Bound states of a network with three attractive vertices and one lead

The wires are AB, AC, BE of length 1; BD, CF, DF of length 2. A half-infinite lead starts at E. A continuous ψ has the energy ∫ψ′² + Σαψ(vertex)², with α = −3 at D; α = −2 at A and E; α = 0 at B; α = 2 at C and F. Count the levels λ = −κ² below the continuum, and bound them.

Bounds on λ and κ are rounded outwards (lower ones down, upper ones up), and for the supersolution κ coth κℓ is rounded down and κ/sinh κℓ up. Percentages and factors come from the printed bounds, and are rounded up.

For given vertex values, named after the vertices, the least energy is approached with ψ linear on the wires and nearly constant on the leads:

5B²/2 + 7C²/2 − 2D² − E² + 3F² − 2AB − 2AC − BD − 2BE − CF − DF
= −(E + B)² + (7/2)(B − 2A/7 − D/7)² − (2/7)(A + 7C/2 + D/2)² + 7(C + D/14 − F/14)² − (57/28)(D + 13F/57)² + (175/57)F².

With three negative squares, there are exactly three negative levels.

Cutting every wire at its midpoint lowers all levels, and forcing ψ = 0 at a vertex's neighbours raises the lowest. Either way, each attractive vertex is left at the centre of a star, whose κ solves one equation.

vertex | cut star | pinned star
A | κ[2 tanh(κ/2)] = 2, κ ≤ 1.544 | unbound: Σ1/ℓ = 2 ≥ 2
D | κ[2 tanh(κ)] = 3, κ ≤ 1.622 | κ[2 coth(2κ)] = 3, κ ≥ 1.49
E | κ[1 + tanh(κ/2)] = 2, κ ≤ 1.279 | κ[1 + coth(κ)] = 2, κ ≥ 0.796

So −2.64 ≤ λ₁ ≤ −2.22.

For given vertex values, the least energy plus κ²∫ψ² is a quadratic form. Its matrix Q has the diagonal α + κ×(leads) + Σκ coth κℓ and the off-diagonals −κ/sinh κℓ. At κ = 1.5, (κ coth κℓ, κ/sinh κℓ) is (1.657, 0.705) for ℓ = 1; (1.507, 0.150) for ℓ = 2. Rounded down and applied to (3, 3, 1, 54, 2, 2), Q gives

A: 1.314×3 − 0.705×(3 + 1) = 1.122
B: 4.821×3 − 0.705×(3 + 2) − 0.150×54 = 2.838
C: 5.164×1 − 0.705×3 − 0.150×2 = 2.749
D: 0.014×54 − 0.150×(3 + 2) = 0.006
E: 1.157×2 − 0.705×3 = 0.199
F: 5.014×2 − 0.150×(1 + 54) = 1.778

Such a positive vector with no negative row (a supersolution) makes Q positive semidefinite, so λ₁ ≥ −2.25. In general Q has one negative pivot for each level below −κ². Take the pivots from A to F.

At κ = 1.498 they are 1.31, 4.44, 4.75, 0.0059, 0.943, 0.761, and at 1.497 the negative one is F's −1.7, so −2.2441 ≤ λ₁ ≤ −2.2410.
At κ = 1.008 they are 0.636, 2.55, 2.72, −0.946, 0.0027, 4.14, and at 1.007 the negative ones are D's −0.95 and E's −0.00013, so −1.0161 ≤ λ₂ ≤ −1.0140.
At κ = 0.696 they are 0.313, 0.375, −18.6, −1.40, 0.0041, 0.165, and at 0.695 the negative ones are C's −19, D's −1.4 and F's −194, so −0.4845 ≤ λ₃ ≤ −0.4830.

Against those upper bounds, κ² of the deepest cut stars overstates the binding energies by at most 18%, a factor of 2.4 and a factor of 3.4, and the supersolution, with κ set just above the numerical ground state's, overstates the first by at most 0.41%.

With R the inverse of the zero-energy form's matrix, changing one α by −1/Rᵥᵥ makes that form singular, and a level passes through zero.

vertex | α | Rᵥᵥ | the count becomes
A | −2 | −619/350 | 2 for α ≥ −888/619 ≈ −1.43
B | 0 | 1/7 | 4 for α < −7
C | 2 | 1/7 | 4 for α < −5
D | −3 | −83/175 | 2 for α ≥ −74/83 ≈ −0.892
E | −2 | −6/7 | 2 for α ≥ −5/6 ≈ −0.833
F | 2 | 57/175 | 4 for α < −61/57 ≈ −1.07